The first electron miniband of a nonpolar ZnO/MgZnO superlattice with seven layers in 10.5 nm

At zero in-plane momentum, an electron's envelope u(z) has H = −(d/dz) p (d/dz) + V, with p = (38.1/m) meV nm² for a relative mass m. These model layers repeat without end:

layer | material | d (nm) | V (meV) | m
1 | Mg0.3Zn0.7O | 1 | 420 | 0.3
2 | ZnO | 2 | 0 | 0.24
3 | Mg0.3Zn0.7O | 1 | 420 | 0.3
4 | ZnO | 2.5 | 0 | 0.24
5 | Mg0.3Zn0.7O | 1.2 | 420 | 0.3
6 | ZnO | 2 | 0 | 0.24
7 | Mg0.1Zn0.9O | 0.8 | 140 | 0.26

Enclose miniband 1 for all Bloch vectors, in meV.

All bounds are rounded outwards (lower ones down, upper ones up). Widths, gaps and percentages come from the printed bounds.

A free (Neumann) cut lets u jump, so it can only lower the levels. A hard (Dirichlet) one forces u = 0, and can only raise them. Neither leaves any dependence on the Bloch vector. Cutting all seven interfaces leaves boxes with levels V + p(jπ/d)², from j = 0 if free and j = 1 if hard. Here p ≈ 127, 159, 127, 159, 127, 159, 146.54 and pπ²/d² ≈ 1253, 392, 1253, 251, 870, 392, 2260. Rounded outwards, the free levels start 0, 0 and the hard ones 251, 392.

Cutting through the middles of layers 1, 3 and 5 leaves three wells.

between layers | lowest free levels ≥ | lowest hard levels ≤
1 and 3 | 102.5 | 176.1
3 and 5 | 83.4, 323.5 | 125.2, 502.9
5 and 1 | 96.3 | 126.4

Sorted, these put miniband 1 in [83.4, 125.2] and miniband 2 above 96.3, which doesn't separate them.

Each level is certified by a count. A layer's solution with end values u and w gives ⟨H − E⟩ = a(u² + w²) − 2buw, where q = √(|E − V|/p), a = pq cot qd and b = pq/sin qd (hyperbolic if E < V). Adding these forms gives an exact Schur complement, a cyclic matrix in which neighbouring interfaces couple by −b (the last by +b if u is antiperiodic). So the levels below E number Σ ⌊qd/π⌋, over layers with E > V, plus that matrix's negative pivots (Wittrick–Williams).

By Floquet theory the bottom of miniband 1 is the first periodic level. At E = 91.2, with p and q unrounded in the later columns:

layer | E − V | q | qd | a | b
1 | −328.8 | 1.6090 | 1.609 | 221.39 | 85.18
2 | 91.2 | 0.7579 | 1.516 | 6.61 | 120.51
3 | −328.8 | 1.6090 | 1.609 | 221.39 | 85.18
4 | 91.2 | 0.7579 | 1.895 | −40.42 | 126.93
5 | −328.8 | 1.6090 | 1.931 | 213.13 | 60.55
6 | 91.2 | 0.7579 | 1.516 | 6.61 | 120.51
7 | −48.8 | 0.5771 | 0.462 | 196.01 | 176.82

From the interface before layer 1, the diagonal is 417.40, 228.00, 228.00, 180.97, 172.71, 219.74, 202.62 and the corner entry −176.82. These rounded entries have pivots 417, 211, 159, 135, 53.7, 151, 0.53, of the same signs as the exact ones, so the count is 0 + 0 = 0 and the bottom is above 91.2.

The top of miniband 1 is the first antiperiodic level. At E = 94.9:

layer | E − V | q | qd | a | b
1 | −325.1 | 1.6000 | 1.600 | 220.46 | 85.54
2 | 94.9 | 0.7732 | 1.546 | 3.00 | 122.78
3 | −325.1 | 1.6000 | 1.600 | 220.46 | 85.54
4 | 94.9 | 0.7732 | 1.933 | −46.50 | 131.25
5 | −325.1 | 1.6000 | 1.920 | 212.12 | 60.89
6 | 94.9 | 0.7732 | 1.546 | 3.00 | 122.78
7 | −45.1 | 0.5548 | 0.444 | 195.04 | 177.30

From the interface before layer 1, the diagonal is 415.50, 223.46, 223.46, 173.96, 165.62, 215.12, 198.04 and the corner entry 177.30. These rounded entries have pivots 416, 206, 150, 125, 28.1, 83.1, −2.2, of the same signs as the exact ones, so the count is 0 + 1 = 1 and the top is below 94.9.

Bisecting on the same count gives the levels for each choice of cut:

cut at | bottom ≥ | top ≤ | excess over the last row's width | time
every interface | 0 | 251 | 6872% | –
every barrier | 83.4 | 125.2 | 1061% | 0.2 s
middle of layer 1 only | 91.16 | 94.84 | 2.2% | 0.1 s on average
middle of layer 2 only | 90.28 | 96.25 | 66% | –
middle of layer 3 only | 87.5 | 101.4 | 286% | –
middle of layer 4 only | 91.2 | 106.5 | 325% | –
middle of layer 5 only | 89.6 | 102.8 | 267% | –
middle of layer 6 only | 88.92 | 96.92 | 122% | –
middle of layer 7 only | 70.1 | 95.9 | 617% | –
no cut | 91.23 | 94.83 | – | 51 ms

The free cut in layer 3 loses about 3.7 at the bottom. Adding γu² just after it and subtracting γu² just before it changes nothing in the uncut crystal, but makes the bound 89.99 at γ = 33, 91.23 at γ = 66 and 68.69 at γ = 130 meV nm. These γ are chosen from the uncut crystal's edge state, as about half, once and twice its p(du/dz)/u ≈ 66.3 there.

With no cut, the bottom is also at most 91.24 and the top at least 94.82, so the width lies in [3.58, 3.60]. Miniband 2 starts in [107.39, 107.40], so the gap above lies in [12.56, 12.58].